Cutting planes from counting electrons and coupling spins: the valence electrons of MnH⁺ at 3.45 Å

MnH⁺, with its nuclei 3.45 Å apart along z. We keep 7 electrons in 7 localized ROHF/def2-SVP orbitals of the quartet, and freeze the other 18. Filled in the mean field: 1 = dyz(Mn), 2 = d(Mn). Half filled: 3 = dxz(Mn), 4 = s(H), 5 = dxy(Mn). Empty: 6 = s(Mn), 7 = d′(Mn).

H = Σ h_pq E_pq + ½ Σ (pq|rs)(E_pq E_rs − δ_qr E_ps), where E_pq = a_p†a_q + b_p†b_q, and a and b annihilate up and down electrons. Our bounds are for this finite model, defined by these rounded integrals, with h_pq = h_qp, (pq|rs) = (qp|rs) = (rs|pq) and all others zero. All energies are in millihartree.
h11 = −4466, h22 = −4431, h33 = −4480, h44 = −1584, h55 = −4477, h66 = −2425, h77 = −4536, h24 = −46, h26 = −52, h27 = 2, h46 = −73, h47 = −32, h67 = 6
(11|11) = 806, (11|22) = 729, (11|33) = 748, (11|44) = 156, (11|55) = 748, (11|66) = 353, (11|77) = 788, (22|22) = 790, (22|33) = 759, (22|44) = 154, (22|55) = 759, (22|66) = 352, (22|77) = 744, (33|33) = 813, (33|44) = 156, (33|55) = 751, (33|66) = 353, (33|77) = 763, (44|44) = 620, (44|55) = 153, (44|66) = 156, (44|77) = 156, (55|55) = 813, (55|66) = 353, (55|77) = 763, (66|66) = 275, (66|77) = 354, (77|77) = 841
(12|12) = 35, (13|13) = 31, (15|15) = 31, (16|16) = 8, (17|17) = 17, (23|23) = 21, (25|25) = 21, (26|26) = 9, (27|27) = 36, (35|35) = 31, (36|36) = 8, (37|37) = 32, (46|46) = 5, (56|56) = 9, (57|57) = 32, (67|67) = 8
(11|24) = 10, (11|26) = 7, (11|46) = 12, (11|47) = 6, (11|67) = −2, (22|24) = 11, (22|26) = 15, (22|46) = 12, (22|47) = 5, (22|67) = −2, (33|24) = 10, (33|26) = 13, (33|27) = −16, (33|46) = 12, (33|47) = 5, (44|24) = −6, (44|26) = −2, (44|27) = −2, (44|46) = −40, (44|47) = −8, (44|67) = 4, (55|24) = 11, (55|26) = 12, (55|27) = 16, (55|46) = 12, (55|47) = 6, (55|67) = −3, (66|24) = 3, (66|26) = 2, (66|46) = 8, (66|47) = 2, (77|24) = 10, (77|26) = 8, (77|46) = 12, (77|47) = 6, (77|67) = −2
(12|16) = −3, (12|35) = −16, (13|25) = 8, (13|56) = 3, (13|57) = −14, (15|23) = 8, (15|36) = 3, (15|37) = 14, (16|35) = 2, (23|34) = 1, (23|36) = 2, (23|37) = 8, (24|26) = 1, (25|56) = 2, (25|57) = −8, (27|47) = 1, (27|67) = −2, (36|37) = 2, (46|47) = 1, (56|57) = −3

How far can a lower bound on the energy E of the lowest quartet be raised by linear inequalities that can be derived by hand, with no new matrix conditions? The variational 2-RDM (two-electron reduced density matrix) lower bound, or bootstrap, is a semidefinite program. Its unknowns are the one- and two-body moments (expectation values), and it minimizes ⟨H⟩ under conditions that the true state meets. The moments that it finds, the minimizer, need not be those of any state. They can be taken real, and averaged over spin rotations and the changes of orbitals' signs that leave H unchanged. For an open shell, averaging over rotations makes the program smaller but the bound weaker. We start with the sum rules ⟨N⟩ = 7, ⟨E_pq N⟩ = 7⟨E_pq⟩ and ⟨S²⟩ = 15/4, and with ⟨O†O⟩ ≥ 0 for every O that removes two electrons (the P condition), adds two (Q) or moves one (G). At each step we try several further conditions, and keep the cheapest that gains at least half as much as the best.

For orbital 1, say, α1 = a1†a1, β1 = b1†b1, n1 = E11, q1 = n1 − 1, S1 is its spin, and s1 projects on single occupation. A configuration lists the number of electrons in each orbital. The upper bound comes from a truncated configuration-interaction (CI) trial state, here CI in the configuration 1111111, at −16434.612. We build several such states with the help of full CI, which is affordable here, and pick one with a small error. Full CI also guides the search, by showing how much is left to gain. Numbers are computed in floating point unless they are called proved. Proved bounds are rounded outwards. Unproved energies and gains can be off by 1 in their last digit, as we round them so that they add up. Working uses the printed numbers, an expectation value given without working uses the unrounded moments, and a 0 may be a small number rounded.

Step 1. P, Q and G give −16488.419, which leaves a gap of 53.807. We show a few of the moments, rounded, in units of 10⁻³. We mostly pick ones that differ a lot from the trial state's, or that a test below depends on.
moment | meaning | trial state | minimizer
q6 | excess electrons in s(Mn) | 0 | −648
s6 | s(Mn) singly occupied | 1000 | 341
q4q6 | excess electrons in s(H) times excess electrons in s(Mn) | 0 | −124
S4·S5 | spin correlation of s(H) and dxy(Mn) | −351 | −440
S4·S6 | spin correlation of s(H) and s(Mn) | 250 | −171
E64 | an electron from s(H) to s(Mn) | 0 | 142
E72 | an electron from d(Mn) to d′(Mn) | 0 | −3
Against the trial state, the minimizer changes the terms of H that move no electrons by −22.71. Among the others, it saves most on moving an electron from s(H) to s(Mn) (−11.48), then an electron from d(Mn) to d′(Mn) (−5.12).

To find the numbered tests, we scan thousands of simple inequalities at the minimizer, and pick a few that it breaks, favouring short ones with a large estimated gain.

(1) X = −q4 − q6, or 2 less the electrons in s(H) and s(Mn), takes integer values, so X² ≥ X.
⟨X⟩ = ⟨−q4 − q6⟩ = −41 − (−648) = 607
⟨X²⟩ = ⟨2 − s4 − s6 + 2 q4q6⟩ = 2000 − 949 − 341 + 2(−124) = 462
⟨½X(X − 1)⟩ = ½(462) − ½(607) = −72.5, which is impossible. The trial state gives 0.

(2) X = −2 q4 − q6 takes integer values, so X² ≥ X.
⟨X⟩ = ⟨−2 q4 − q6⟩ = −2(41) − (−648) = 566
⟨X²⟩ = ⟨5 − 4 s4 − s6 + 4 q4q6⟩ = 5000 − 4(949) − 341 + 4(−124) = 367
⟨½X(X − 1)⟩ = ½(367) − ½(566) = −99.5, which is impossible. The trial state gives 0.

(3) While s(H) holds one electron, the other orbitals have spin 1 or 2, to make 3/2 in all. Then S4·S = ½(S² + S4² − (S − S4)²) is 5/4 or −¾. So S4·S ≥ −¾ s4.
⟨S4·S⟩ = ⟨¾ s4 + S1·S4 + S2·S4 + S3·S4 + S4·S5 + S4·S6 + S4·S7⟩ = ¾(949) + (−426) + (−420) + (−421) + (−440) + (−171) + (−437) ≈ −1603
⟨¾ s4 + S4·S⟩ = ¾(949) + (−1603) ≈ −891, which is impossible. The trial state gives 0.

A triangle inequality says that the probabilities of an occupation pattern on three spin orbitals and of its opposite have a nonnegative sum.
A condition's cost is its number of Lagrange multipliers: one for an equation or inequality, and r(r + 1)/2 for each spin block with r rows, which makes 3724 for P, Q and G. Its gain is the rise in the bound when we add it and solve again.
condition | cost | gain
(1) alone | 1 | 12.541
(2) alone | 1 | 10.446
(3) alone | 1 | 13.591
(3) for every choice of orbitals | 7 | 15.521
(1) for every choice of orbitals | 21 | 13.031
(2) for every choice of orbitals | 42 | 10.477
all triangle inequalities | 728 | 11.455
We keep (3) alone, and the gap falls to 40.216.

Step 2.
moment | meaning | trial state | minimizer
q6 | excess electrons in s(Mn) | 0 | −625
s6 | s(Mn) singly occupied | 1000 | 364
q4q6 | excess electrons in s(H) times excess electrons in s(Mn) | 0 | −120
S4·S6 | spin correlation of s(H) and s(Mn) | 250 | −184
E64 | an electron from s(H) to s(Mn) | 0 | 164

(4) X = α4 + β4 + α6 − 1 takes integer values, so X(X − 1) ≥ 0.
⟨½X(X − 1)⟩ = ⟨1 − α4 − β4 − α6 + α4β4 + α4α6 + β4α6⟩ = 1000 − 515 − 515 − 187 + 42 + 10 + 133 = −32, which is impossible. The trial state gives 0.

(5) The spin of s(Mn) can't pair fully with dyz(Mn), dxz(Mn), s(H) and dxy(Mn) at once. They have spin j ≤ 2, and its product with a spin ½ is at least −(j + 1)/2. So S6·(S1 + S3 + S4 + S5) ≥ −(3/2) s6.
⟨(3/2) s6 + S1·S6 + S3·S6 + S4·S6 + S5·S6⟩ = (3/2)(364) + (−186) + (−243) + (−184) + (−178) = −245, which is impossible. The trial state gives 697. Mixing in 245/942 ≈ 26% of the trial state would repair it, so alone it can close at most that much of the gap.

(6) Let T = S4 + S6, the spin of s(H) and s(Mn), and R = S − T. They must couple to spin 3/2, so T·S = ½(S² + T² − R²) is 0 if T² = 0, and otherwise has these ranges: T² = ¾, −¾ to 5/4; T² = 2, −3/2 to 5/2. So 3 + 6 T² + 10 T·S ≥ 0.
⟨T²⟩ = ⟨¾ s4 + ¾ s6 + 2 S4·S6⟩ = ¾(946) + ¾(364) + 2(−184) = 614.5
⟨T·R⟩ = ⟨S1·S4 + S2·S4 + S3·S4 + S4·S5 + S4·S7 + S1·S6 + S2·S6 + S3·S6 + S5·S6 + S6·S7⟩ = −135 + (−438) + (−141) + (−153) + (−368) + (−186) + 12 + (−243) + (−178) + (−89) = −1919
With T·S = T² + T·R, ⟨3 + 6 T² + 10 T·S⟩ = ⟨3 + 16 T² + 10 T·R⟩ = 3000 + 16(614.5) + 10(−1919) = −6358, which is impossible. The trial state gives 1.2.

condition | cost | gain
(4) alone | 1 | 10.423
(5) alone | 1 | 0.298
(6) alone | 1 | 2.326
(1) alone | 1 | 11.614
(4), (5) and (6) | 3 | 11.608
(6) for every choice of orbitals | 21 | 2.326
(1) for every choice of orbitals | 21 | 12.229
(4) for every choice of orbitals | 42 | 10.872
We keep (1) alone, and the gap falls to 28.602.

Step 3.
moment | meaning | trial state | minimizer
q1 | excess electrons in dyz(Mn) | 0 | 193
q2 | excess electrons in d(Mn) | 0 | 188
q6 | excess electrons in s(Mn) | 0 | −772
s6 | s(Mn) singly occupied | 1000 | 163
E72 | an electron from d(Mn) to d′(Mn) | 0 | −1

(7) Let F be the part of H on dyz(Mn), d(Mn) and d′(Mn), with the mean field of electrons outside (1 in orbital 3, 1 in orbital 4, 1 in orbital 5, 1 in orbital 6), which makes h11 = −2496, h22 = −2432.5, h77 = −2536, h12 = 0, h17 = 0 and h27 = 0.
Diagonalizing it for each number of electrons and spin that can occur there, and rounding down to eighths, shows that F is at least: (0, 0) 0, (1, ½) −2536, (2, 0) −4240.75, (2, 1) −4261, (3, ½) −5222.375, (3, 3/2) −5291.5, (4, 0) −5428.25, (4, 1) −5464.5, (5, ½) −4940, (6, 0) −3624.
With X = n1 + n2 + n7 − 3 and T = S1 + S2 + S7, it follows that F ≥ L = −5224 − 558 X + 353 X² − 18 T². This is a subsystem constraint.
As plain numbers, the minimizer has ⟨F⟩ = −5336.37, ⟨X⟩ = 0.4824, ⟨X²⟩ = 0.6015 and ⟨T²⟩ = 2.8814, so ⟨F − L⟩ = −5336.37 + 5224 + 558(0.4824) − 353(0.6015) + 18(2.8814) ≈ −3.66, which is impossible. The trial state gives 0.

(8) W = 2 S3·S6 + S5·S6 vanishes unless s(Mn) has an unpaired electron. If only orbital 3 has one too, W ≥ −3/2, and if only 5 has, W ≥ −¾. If both have, W is ¾ in the quartet and −¾ ± ½√3 in the doublets. So, rounding down, W ≥ −(13/8) s6.
⟨(13/8) s6 + 2 S3·S6 + S5·S6⟩ = (13/8)(163) + 2(−149) + (−89) ≈ −122, which is impossible. The trial state gives 571. So alone it can close at most 122/693 ≈ 18% of the gap.

(9) X = q1 + q7, the electrons in dyz(Mn) and d′(Mn) less 2, takes integer values, so X² ≥ X.
⟨X⟩ = ⟨q1 + q7⟩ = 193 + 101 = 294
⟨X²⟩ = ⟨2 − s1 − s7 + 2 q1q7⟩ = 2000 − 798 − 896 + 2(−91) = 124
⟨½X(X − 1)⟩ = ½(124) − ½(294) = −85, which is impossible. The trial state gives 0.

condition | cost | gain
(7) alone | 1 | 0.463
(8) alone | 1 | 0.132
(9) alone | 1 | 1.815
(7), (8) and (9) | 3 | 1.826
(4), (5) and (6) | 3 | 1.889
(9) for every choice of orbitals | 21 | 2.518
(4) for every choice of orbitals | 42 | 2.109
(8) for every choice of orbitals | 210 | 0.132
The last addition has cut the gain of (4), (5) and (6) from 11.608 to 1.889. We keep (9) alone, and the gap falls to 26.787.

Step 4.
moment | meaning | trial state | minimizer
q6 | excess electrons in s(Mn) | 0 | −711
s6 | s(Mn) singly occupied | 1000 | 222
q1q6 | excess electrons in dyz(Mn) times excess electrons in s(Mn) | 0 | −307
S4·S6 | spin correlation of s(H) and s(Mn) | 250 | −92
E64 | an electron from s(H) to s(Mn) | 0 | 77
Against the trial state, the minimizer changes the terms of H that move no electrons by +8.99. Among the others, it saves most on moving an electron from s(H) to s(Mn) (−6.83), then two electrons from dxz(Mn) and dxy(Mn) to dyz(Mn) and d′(Mn) (−5.58), then an electron from d(Mn) to d′(Mn) (−4.88).

(10) While s(Mn) holds one electron, the other orbitals have spin 1 or 2, to make 3/2 in all. Then S6·S = ½(S² + S6² − (S − S6)²) is 5/4 or −¾. So S6·S ≥ −¾ s6.
⟨S6·S⟩ = ⟨¾ s6 + S1·S6 + S2·S6 + S3·S6 + S4·S6 + S5·S6 + S6·S7⟩ = ¾(222) + (−85) + (−91) + (−151) + (−92) + (−94) + (−34) = −380.5
⟨¾ s6 + S6·S⟩ = ¾(222) + (−380.5) = −214, which is impossible. The trial state gives 0.2.

(11) X = α1 + β1 + α6 − 1 takes integer values, so X(X − 1) ≥ 0.
⟨½X(X − 1)⟩ = ⟨1 − α1 − β1 − α6 + α1β1 + α1α6 + β1α6⟩ = 1000 − 583 − 583 − 145 + 171 + 9 + 65 = −66, which is impossible. The trial state gives 0.

(12) X = −q1 − q4 − q6, or 3 less the electrons in dyz(Mn), s(H) and s(Mn), takes integer values, so X² ≥ X.
⟨X⟩ = ⟨−q1 − q4 − q6⟩ = −166 − 11 − (−711) = 534
⟨X²⟩ = ⟨3 − s1 − s4 − s6 + 2 q1q4 + 2 q1q6 + 2 q4q6⟩ = 3000 − 824 − 981 − 222 + 2(23) + 2(−307) + 2(−49) = 307
⟨½X(X − 1)⟩ = ½(307) − ½(534) = −113.5, which is impossible. The trial state gives 0.

condition | cost | gain
(10) alone | 1 | 0.878
(11) alone | 1 | 0.806
(12) alone | 1 | 1.175
(4), (5) and (6) | 3 | 2.057
(10) for every choice of orbitals | 7 | 0.878
(12) for every choice of orbitals | 35 | 1.831
(11) for every choice of orbitals | 42 | 2.592
(4) for every choice of orbitals | 42 | 2.592
all triangle inequalities | 728 | 2.651
We keep (4), (5) and (6), and the gap falls to 24.730.

Step 5.
moment | meaning | trial state | minimizer
q6 | excess electrons in s(Mn) | 0 | −774
s6 | s(Mn) singly occupied | 1000 | 218
q1q6 | excess electrons in dyz(Mn) times excess electrons in s(Mn) | 0 | −324
E72 | an electron from d(Mn) to d′(Mn) | 0 | −2
E43² | a pair from dxz(Mn) to s(H) | 0 | −13

(13) X = −q1 − q6, or 2 less the electrons in dyz(Mn) and s(Mn), takes integer values, so X² ≥ X.
⟨X⟩ = ⟨−q1 − q6⟩ = −184 − (−774) = 590
⟨X²⟩ = ⟨2 − s1 − s6 + 2 q1q6⟩ = 2000 − 772 − 218 + 2(−324) = 362
⟨½X(X − 1)⟩ = ½(362) − ½(590) = −114, which is impossible. The trial state gives 0.

(14) An orbital that is empty or doubly occupied acts as a spin ½ (Anderson's pseudospin), which adding a pair flips. W = ¼[(n3 − 1)(n4 − 1) − (E34² + E43²)] is a product of the pseudospins of dxz(Mn) and s(H). It is ¼ or −¾ if neither is singly occupied, and otherwise 0. So W ≤ ¼(1 − s4).
⟨¼(1 − s4) − W⟩ = ⟨¼ − ¼ s4 − ¼ q3q4 + ½ E43²⟩ = 250 − ¼(991) − ¼(9) + ½(−13) = −6.5, which is impossible. The trial state gives 0.

condition | cost | gain
(13) alone | 1 | 0.836
(14) alone | 1 | 0.073
(13) for every choice of orbitals | 21 | 1.150
(14) for every choice of orbitals | 42 | 0.079
(11) for every choice of orbitals | 42 | 0.726
all triangle inequalities | 728 | 0.792
We keep (13) alone, and the gap falls to 23.894.

Erdahl's T1 condition is ⟨O†O + OO†⟩ ≥ 0 for any sum O of products of three annihilators. The three-body terms cancel. T2 is like T1, but for products of a creator followed by two annihilators. T2′ extends T2 by letting each of its two squares add its own single annihilators, on any of the same orbitals, to O.
These five additions cost 7, and close 56% of the gap. Leaving out each addition in turn would lose 8.680, 2.336, 2.194, 2.264 and 0.836. For comparison, P, Q and G would leave 37.863 with all of T1 at a cost of 6958, or 25.803 with all of T2′ at a cost of 74781. On top of all of T2′, our inequalities would still gain 13.942, so it doesn't imply them all.

For the member of the multiplet with Sz = S, which S₊ annihilates, instead of the average over rotations, P, Q and G alone would cost 10675 and leave an energy gap of 27.196.

For the conditions that we kept, the Lagrange multipliers write H as a constant plus terms with nonnegative expectation values (a sum-of-squares certificate, too long to print). Rounding them and the trial state, checking in exact arithmetic and rounding the result outwards proves −16458.507 ≤ E ≤ −16434.612.
Evaluating the certificate in the trial state shows where the remaining gap is, rounded so as to add up: 8.389 in P, 0.683 in Q, 14.821 in G and 0.001 in (4), (5) and (6). The other conditions have under 0.001 each. Full CI gives −16436.122, so 1.510 of the gap is the trial state's own error.